Temple's bound with a proved gap for an eight-site piece of the triangular lattice in the Hubbard model

The sites, with one orbital each, lie on a triangular grid:

   1   2
 3   4   5   6
   7   8

The 13 nearest-neighbour bonds are 1–2, 3–4–5–6, 7–8, 1–3, 1–4, 2–4, 2–5, 3–7, 4–7, 4–8 and 5–8. The Hamiltonian is H = −t Σ hᵢⱼ + Σ εᵢnᵢ + U Σ nᵢ↑nᵢ↓, where hᵢⱼ = Σσ (c†ᵢσ cⱼσ + h.c.) hops along a bond. Here t = 1 and U = 4, so energies are in units of t. The site energy εᵢ is −2 on sites 2 and 8, and 0 elsewhere.

With five electrons and total spin 1/2, this finite lattice model has 1,008 multiplets, with energies E₀ ≤ E₁ ≤ …. We bound E₀ from both sides, using only products of the Hamiltonian with vectors.

Bounds are rounded outwards: lower ones (including Temple's ρ) down, and upper ones (the mean energies) up. Differences and percentages come from the printed numbers.

Temple's inequality says that a state with mean energy m and variance σ² gives E₀ ≥ m − σ²/(ρ − m), provided that m < ρ ≤ E₁. It follows from ⟨(H − E₀)(H − ρ)⟩ ≥ 0. A Ritz value for E₁ is an upper bound, so it can't serve as ρ. But the repulsion is positive, so no level Eⱼ falls as U grows, and at U = 0 all are known. The one-electron levels are −4.3324, −2.4142, −1.5099, −0.5017, 0.4142, 1, 1.4405 and 1.9036. Listing their occupations from the lowest up, the free doublets begin:

level | occupations | energy
E₀ | 221 | −15.0031
E₁ | 212 | −14.0988
E₂ | 2201 | −13.9949
E₃–E₄ | 2111 | −13.0906
E₅ | 22001 | −13.0790
E₆ | 220001 | −12.4932
E₇ | 2021 | −12.1863
E₈ | 122 | −12.1806
E₉–E₁₀ | 21101 | −12.1747
E₁₁ | 2102 | −12.0824
E₁₂ | 2200001 | −12.0527
E₁₃ | 22000001 | −11.5896
E₁₄–E₁₅ | 211001 | −11.5889
E₁₆ | 20201 | −11.2704
E₁₇ | 2012 | −11.1781
E₁₈–E₁₉ | 1211 | −11.1724
E₂₀–E₂₁ | 21011 | −11.1665
E₂₂–E₂₃ | 2110001 | −11.1484
E₂₄–E₂₅ | 21100001 | −10.6853

The free E₁ gives ρ = −14.099, but at U = 4 the best trial state has m = −12.00677, which is above it. So start from E₂₄ ≥ −10.686 and raise U in steps, with the start and the steps planned from the numerical low spectrum up to the final U. Eⱼ ≥ x means that at most j levels lie below x, so finding i of them in a window under x leaves at most j − i below the window, there and at all larger U. Residuals verify each value to 10⁻⁴ (0.04 s in all, without the planning).

U | known | eigenvalues found below that | conclusion
0.4 | E₂₄ ≥ −10.686 | −10.7314, −10.7472, −10.7486, −10.8333, −10.8600, −10.8746, −10.9197, −10.9764, −11.1614, −11.2531, −11.2803 | E₁₃ ≥ −11.281
0.7 | E₁₃ ≥ −11.281 | −11.3203, −11.4420, −11.4627, −11.5471, −11.6454, −11.7587, −11.7687 | E₆ ≥ −11.769
1.2 | E₆ ≥ −11.769 | −11.7884 | E₅ ≥ −11.789
1.8 | E₅ ≥ −11.789 | −11.8029, −11.88793 | E₃ ≥ −11.889
2.4 | E₃ ≥ −11.889 | −11.8955 | E₂ ≥ −11.896
4 | E₂ ≥ −11.896 | −11.9544 | E₁ ≥ −11.955

So ρ = −11.955 is valid at U = 4, whereas such a chain from E₁₆ or E₁₇ is estimated to end near −12.05 or −12.12. The trial states are Lanczos vectors grown from the free ground doublet, which has Σ⟨nᵢ↑nᵢ↓⟩ = 2×0.03884 + 2×0.46790 + 0.02210 + 0.06123 + 0.03405 + 0.00050 = 1.13136, and so m ≈ −15.0031 + 4×1.13136. The tridiagonal matrix begins with −10.48, −4.74, −2.25, −0.71, −1.08 on its diagonal and 2.60, 4.44, 4.29, 5.31 beside it. Lehmann's bound is Temple's for the vector of the same Krylov space that makes it highest. Widths are shares of the 1.53 that m gains in all.

Lanczos steps | m ≥ E₀ | σ² | ρ − m | Temple | width | Lehmann | width
0 | −10.477 | 6.77 | −1.478 | no bound | – | no bound | –
1 | −11.481 | 2.55 | −0.474 | no bound | – | no bound | –
2 | −11.824 | 0.800 | −0.131 | no bound | – | no bound | –
3 | −11.913 | 0.273 | −0.042 | no bound | – | no bound | –
4 | −11.947 | 0.168 | −0.008 | no bound | – | no bound | –
6 | −11.9891 | 0.0804 | 0.0341 | −14.35 | 154% | −13.21 | 80%
8 | −12.0040 | 0.0164 | 0.0490 | −12.34 | 22% | −12.19 | 12%
10 | −12.006 | 0.00239 | 0.051 | −12.053 | 3.1% | −12.034 | 1.8%
12 | −12.0067 | 0.000306 | 0.0517 | −12.0127 | 0.39% | −12.0106 | 0.25%
15 | −12.00677 | 0.000014 | 0.05177 | −12.00705 | 0.018% | −12.00696 | 0.012%

Taking E₀ ≈ −12.00677, after eight steps the upper bound is off by 0.0028 and Temple's by 0.33. The inequality allows the admixed states to sit at ρ, 0.0518 above E₀, while their typical excitation energy σ²/(m − E₀) is 0.0164/0.0028 ≈ 5.9. Temple's last bound is −12.00705, and Lehmann's best gives −12.00696 ≤ E₀ ≤ −12.00677. This doublet is nondegenerate, with the next at least 0.05177 higher.